A two-dimensional donor in a disc with a magnetic field, a flux line and a Robin wall: Temple and Lehmann bounds

In effective atomic units, H = ½(−i∇ + A)² − 1/r acts in the 2D continuum region r < 0.25, with ∂ψ/∂r = −2ψ at r = 0.25. The vector potential A_φ = 32r + 0.25/r describes a uniform field B = 64 and a line of 0.25 flux quanta at the centre. States go as e^(imφ). The wave function is regular at r = 0. Enclose E, the second level with m = 0. Levels are counted within that sector.

Bounds, including intermediate ones, are rounded outwards (lower ones down, upper ones up). Gaps and percentages come from the printed numbers.

If E < ρ ≤ E₃, the third level, then (H − E)(H − ρ) ≥ 0. That gives Temple's E ≥ ⟨H⟩ − variance/(ρ − ⟨H⟩) whenever ⟨H⟩ < ρ. Here ½(m/r + A_φ)² = 0.03125/r² + 8 + 512r², so the kinetic energy has angular momentum 1/4. A polynomial with two nodes whose local energy Hψ/ψ is proved to exceed 450 shows that E₃ does too. Take ρ = 450.

Put r = 0.25x and write the radial function as r^(1/4) f(x). On 0 < x < 1,
  Hf = [−8x f″ − 12f′ − (4 − 8x − 32x³)f]/x.
The measure is x^(3/2) dx, and f needs f′(1) = −(3/4)f(1). The first three basis functions are
  f₁ = 7 − 3x,  Hf₁ = 8/x + 68 − 24x + 224x² − 96x³
  f₂ = 11x − 7x²,  Hf₂ = −132/x + 236 + 116x − 56x² + 352x³ − 224x⁴
  f₃ = 15x² − 11x³,  Hf₃ = −600 + 864x + 164x² − 88x³ + 480x⁴ − 352x⁵
i, j | ⟨fᵢ, fⱼ⟩ | ⟨fᵢ, Hfⱼ⟩ | ⟨Hfᵢ, Hfⱼ⟩
1, 1 | 48/5 | 12443056/45045 | 6621280544/765765
1, 2 | 752/99 | 10492016/45045 | ≈8925.27958
2, 2 | 752/117 | 15617264/58905 | ≈28574.0905
1, 3 | 2672/429 | 154058672/765765 | ≈9977.49680
2, 3 | 1072/195 | 1247004016/4849845 | ≈23389.3533
3, 3 | 1072/221 | 443376272/1616615 | ≈31042.3875

The 2×2 secular equation ε² − 195.339ε + 4741.39 ≈ 0 has roots 28.403 and 166.94 (rounded up), so E ≤ 166.94. Lehmann's vector, which maximizes the Temple bound, is near
  f = 7f₁ − 9f₂ = 49 − 120x + 63x²,
  Hf = 1244/x − 1648 − 1212x + 2072x² − 3840x³ + 2016x⁴,
with ⟨H⟩ ≈ 166.9 and variance 19700. Subtracting 19700/283.1 ≈ 69.6 gives E ≥ 97.3.
The 3×3 secular equation ε³ − 711.8736ε² + 102832.4ε − 2.362610e6 ≈ 0 has roots 28.299, 159.23 and 524.36 (rounded up), so E ≤ 159.23. Lehmann's vector is near
  f = 5f₁ − 8f₃ = 35 − 15x − 120x² + 88x³,
  Hf = 40/x + 5140 − 7032x − 192x² + 224x³ − 3840x⁴ + 2816x⁵,
with ⟨H⟩ ≈ 160.328 and variance 1221. Subtracting 1221/289.7 ≈ 4.215 gives E ≥ 156.11.

More polynomials close the gap, which is given relative to Δ = E₃ − E ≈ 293:
functions | Ritz upper | Temple with Ritz's vector | Lehmann lower | gap/Δ | seconds
2 | 167 | 97 | 97 | 0.24 | 0.002
3 | 159.3 | 150.9 | 156.2 | 0.011 | 0.003
4 | 157.72 | 156.66 | 157.53 | 6.5e-4 | 0.004
5 | 157.678 | 157.555 | 157.664 | 4.8e-5 | 0.006
7 | 157.672847 | 157.672494 | 157.672761 | 2.9e-7 | 0.01
9 | 157.672841092 | 157.672840733 | 157.672841001 | 3.1e-10 | 0.01

At ρ = 450, raising the lower bound from 156.2 to 157.672841001 closes 48% of the 3-function gap.

Local-energy bounds on the same level with ∂ψ/∂r = −σψ at r = 0.25:
σ | lower | upper
0 | 148.97 | 148.98
4 | 166.00 | 166.01
40 | 239.21 | 239.22
∞ (ψ = 0) | 282.94 | 282.95